A waveguide of width 5 with two bulges

x | 0 | 4 | 5 | 7 | 9 | 13 | 15 | 17
ceiling | 5 | 5 | 6 | 3 | 7 | 7 | 3 | 3
floor | 0 | −2 | −1 | −2 | −1 | −2 | −3 | −2

Two hard walls run straight between these heights, and level beyond them. Bound the eigenvalues λₙ of −∇² below the continuum.

Bounds are rounded outwards (lower ones down, upper ones up), and all levels with the potential V are rounded down. Gaps and percentages come from the printed numbers.

The continuum's edge is π²/25 = 0.3947842. A cross-section of width w costs at least V = π²/w², so the lowest level of −f″ + Vf is a lower bound. Trial states f(x) times the local transverse ground state instead see W = V + (π²(a² + ab + b²)/3 + (a − b)²/4)/w², where a and b are the floor's and ceiling's slopes. So every level of −f″ + Wf is an upper bound (Born–Huang).

x | w | a, b | Ww²
0 to 4 | 5 to 7 | −1/2, 0 | 13π²/12 + 1/16 = 10.75
4 to 5 | 7 | 1, 1 | 2π² = 19.74
5 to 7 | 7 to 5 | −1/2, −3/2 | 25π²/12 + 1/4 = 20.81
7 to 9 | 5 to 8 | 1/2, 2 | 11π²/4 + 9/16 = 27.70
9 to 13 | 8 to 9 | −1/4, 0 | 49π²/48 + 1/64 = 10.09
13 to 15 | 9 to 6 | −1/2, −2 | 11π²/4 + 9/16 = 27.70
15 to 17 | 6 to 5 | 1/2, 0 | 13π²/12 + 1/16 = 10.75

At the energy edge − κ², the solution that decays on the left starts with f′/f = κ. By Sturm, a level lies lower exactly if f has a node or ends with f′/f < −κ. In unit steps, integrate with each step's least V at κ = 0.45, and with its largest W at κ = 0.24. The integration carries unrounded values.

to x | w there | least V | f′/f | largest W | f′/f
1 | 11/2 | 0.326 | 0.404 | 0.430 | 0.268
2 | 6 | 0.274 | 0.347 | 0.356 | 0.226
3 | 13/2 | 0.234 | 0.289 | 0.299 | 0.152
4 | 7 | 0.201 | 0.231 | 0.255 | 0.058
5 | 7 | 0.201 | 0.195 | 0.403 | 0.116
6 | 6 | 0.201 | 0.171 | 0.578 | 0.306
7 | 5 | 0.274 | 0.215 | 0.832 | 0.580
8 | 13/2 | 0.234 | 0.211 | 1.108 | 0.818
9 | 8 | 0.154 | 0.142 | 0.656 | 0.636
10 | 33/4 | 0.145 | 0.082 | 0.158 | 0.265
11 | 17/2 | 0.137 | 0.023 | 0.148 | 0.049
12 | 35/4 | 0.129 | −0.040 | 0.140 | −0.154
13 | 9 | 0.122 | −0.117 | 0.132 | −0.449
14 | 15/2 | 0.122 | −0.215 | 0.493 | −0.526
15 | 6 | 0.175 | −0.296 | 0.770 | −0.273
16 | 11/2 | 0.274 | −0.304 | 0.356 | −0.351
17 | 5 | 0.326 | −0.249 | 0.430 | −0.394

The first ends above −0.45 with no node, so no level is below 0.1922. The second ends below −0.24, so λ₁ ≤ 0.3372. These and finer steps give these levels, where with V only the first is a bound:

step | levels with V | with W
1 | 0.1947, 0.2941, 0.38682 | 0.3362
1/4 | 0.2075, 0.3103, 0.394412 | 0.3129, 0.39231
1/32 | 0.2116, 0.3154 | 0.3071, 0.38992

Cutting off a lead 1.5 widths down with a Robin wall of coefficient κ leaves a tail that costs at least its threshold minus κ². So λₙ is at least the smaller of that and the cut region's n-th level, which finite elements bound by Lehmann–Goerisch. The same functions, with tails that decay at the rate κ, give upper bounds. Binding is the edge minus the upper bound.

n | κ | lower | upper | binding/edge | gap/binding
1 | 0.3514 | 0.271206 | 0.271216 | 31.3% | 0.0081%
2 | 0.1989 | 0.355188 | 0.355203 | 10.0% | 0.038%

Neumann cuts at x = 0 and 17 leave level 3 at or above 0.4316, so exactly two levels lie below the edge. Of the binding energies of the first two, in steps of 1/32, V gives 148% and 201%, and W gives 71% and 12%.